The spinless Salpeter equation for a particle of mass 0.5 in a potential that changes its power

In the continuum in three dimensions (ħ = c = 1), H = √(p² + 0.25) + V(r), with V = 30(1 + r²)^(1/4). Bound the lowest level E for ℓ = 0, 1 and 2. Gaps are relative to the kinetic energy, without the rest mass.

Bounds are rounded outwards (lower ones down, upper ones up). Gaps and other percentages come from the printed numbers.

Two local substitutes for the root give lower bounds. One is Herbst's inequality, which in the sector ℓ is |p| ≥ C/r with C = 2Γ(ℓ/2 + 1)²/Γ(ℓ/2 + ½)². It's applied after √(p² + 0.25) ≥ s|p| + 0.5√(1 − s²) for any s in [0, 1]. The other uses that the square root is operator monotone: for any φ(r), 0.25 + p² ≥ M = 0.25 + φ′ + (2ℓ + 2)φ/r − φ², so H ≥ V + √M if M ≥ 0. From above, the root lies below each tangent (0.25 + p² + μ²)/(2μ), which gives a Schrödinger operator, and Ritz's method can take it exactly in momentum space. All bounds are proved in interval arithmetic. Brackets show the gap to the best bound on the other side.

For ℓ = 0, where the kinetic energy is about 2.38 (uncertified):
- With C = 2/π and s = 0.97, V + 0.97C/r ≥ 32.643, with its minimum at r ≈ 0.36, and the mass adds about 0.122, so E ≥ 32.76 (71%).
- φ = 1.7r/(0.25 + r²) gives M = 0.25 + 5.1/(0.25 + r²) − 6.29r²/(0.25 + r²)² and E ≥ 33.71 (31%), tightest at r ≈ 0.43.
- φ = 1.86r/(0.25 + r²) − 0.11r/(0.04 + r²) gives M = 0.25 − 0.33/(0.04 + r²) + 5.58/(0.25 + r²) + 0.2079r²/(0.04 + r²)² + 0.4092r²/((0.04 + r²)(0.25 + r²)) − 7.1796r²/(0.25 + r²)² and E ≥ 33.77 (28%), tightest at r ≈ 0 and 0.43.
- The best φ solves a Klein–Gordon problem: a validated node count shows 0.25 + p² ≥ max(34.04 − V, 0)², so E ≥ 34.04 (17%).
- The nonrelativistic tangent μ = 0.5 adds 0.5 to the level of p² + V, at most 37.150, so E ≤ 37.65 (152%).
- The tangent μ = 3 adds about 1.542 to the level of p²/6 + V, at most 33.149, so E ≤ 34.70 (28%).
- The radial function e^(−3.4r) has ⟨V⟩ ≈ 31.638 and ⟨p²⟩ = 11.56, so Jensen's inequality would put its kinetic term below 3.437. Its momentum density, ∝ p²/(p² + 11.56)⁴, gives about 2.945, so E ≤ 34.59 (23%).
- Polynomials of 4, 6 and 8 terms times e^(−6r) give E ≤ 34.4442, 34.4429 and 34.4429 (2.0 s).
So 34.04 ≤ E ≤ 34.4429, a gap of 17%. The last Ritz step gained under 0.1% of that.

For ℓ = 1, where the kinetic energy is about 3.52 (uncertified):
- With C = π/2 and s = 0.99, V + 0.99C/r ≥ 34.831, with its minimum at r ≈ 0.50, and the mass adds about 0.071, so E ≥ 34.90 (40%).
- φ = 3r/(0.25 + r²) gives M = 0.25 + 15/(0.25 + r²) − 15r²/(0.25 + r²)² and E ≥ 35.58 (20%), tightest at r ≈ 0.56.
- φ = 3.6r/(0.25 + r²) − 7r e^(−5r) gives M = 0.25 + 18/(0.25 + r²) − 20.16r²/(0.25 + r²)² − 35e^(−5r) + 35r e^(−5r) + 50.4r²e^(−5r)/(0.25 + r²) − 49r²e^(−10r) and E ≥ 35.71 (17%), tightest at r ≈ 0.59.
- The best φ gives E ≥ 36.10 (5.5%).
- The nonrelativistic tangent μ = 0.5 adds 0.5 to the level of p² + V, at most 41.336, so E ≤ 41.84 (163%).
- The tangent μ = 4.1 adds about 2.080 to the level of p²/8.2 + V, at most 34.433, so E ≤ 36.52 (12%).
- The radial function r e^(−4.5r) has ⟨V⟩ ≈ 32.303 and ⟨p²⟩ = 20.25, so Jensen's inequality would put its kinetic term below 4.528. Its momentum density, ∝ p⁴/(p² + 20.25)⁶, gives about 4.112, so E ≤ 36.42 (9.1%).
- Polynomials of 4, 6 and 8 terms times r e^(−6r) give E ≤ 36.2966, 36.2925 and 36.2923 (1.9 s).
So 36.10 ≤ E ≤ 36.2923, a gap of 5.5%. The last Ritz step gained 0.10% of that.

For ℓ = 2, where the kinetic energy is about 4.48 (uncertified):
- With C = 8/π and s = 1, V + C/r ≥ 36.641, with its minimum at r ≈ 0.60, so E ≥ 36.64 (28%).
- φ = 4.5r/(0.25 + r²) gives M = 0.25 + 31.5/(0.25 + r²) − 29.25r²/(0.25 + r²)² and E ≥ 37.20 (15%), tightest at r ≈ 0.66.
- φ = 2r/(0.25 + r²) + 6r e^(−r) gives M = 0.25 + 14/(0.25 + r²) + 42e^(−r) − 6r e^(−r) − 8r²/(0.25 + r²)² − 24r²e^(−r)/(0.25 + r²) − 36r²e^(−2r) and E ≥ 37.38 (11%), tightest at r ≈ 0.61.
- The best φ gives E ≥ 37.77 (2.3%).
- The nonrelativistic tangent μ = 0.5 adds 0.5 to the level of p² + V, at most 45.144, so E ≤ 45.65 (176%).
- The tangent μ = 5.1 adds about 2.575 to the level of p²/10.2 + V, at most 35.502, so E ≤ 38.08 (6.9%).
- The radial function r² e^(−5.4r) has ⟨V⟩ ≈ 32.924 and ⟨p²⟩ = 29.16, so Jensen's inequality would put its kinetic term below 5.424. Its momentum density, ∝ p⁶/(p² + 29.16)⁸, gives about 5.058, so E ≤ 37.99 (4.9%).
- Polynomials of 4, 6 and 8 terms times r² e^(−8r) give E ≤ 37.8756, 37.8750 and 37.8750 (1.5 s).
So 37.77 ≤ E ≤ 37.8750, a gap of 2.3%. The last Ritz step gained under 0.1% of that.

The step from ℓ = 0 to ℓ = 1 is therefore between 1.65 and 2.26.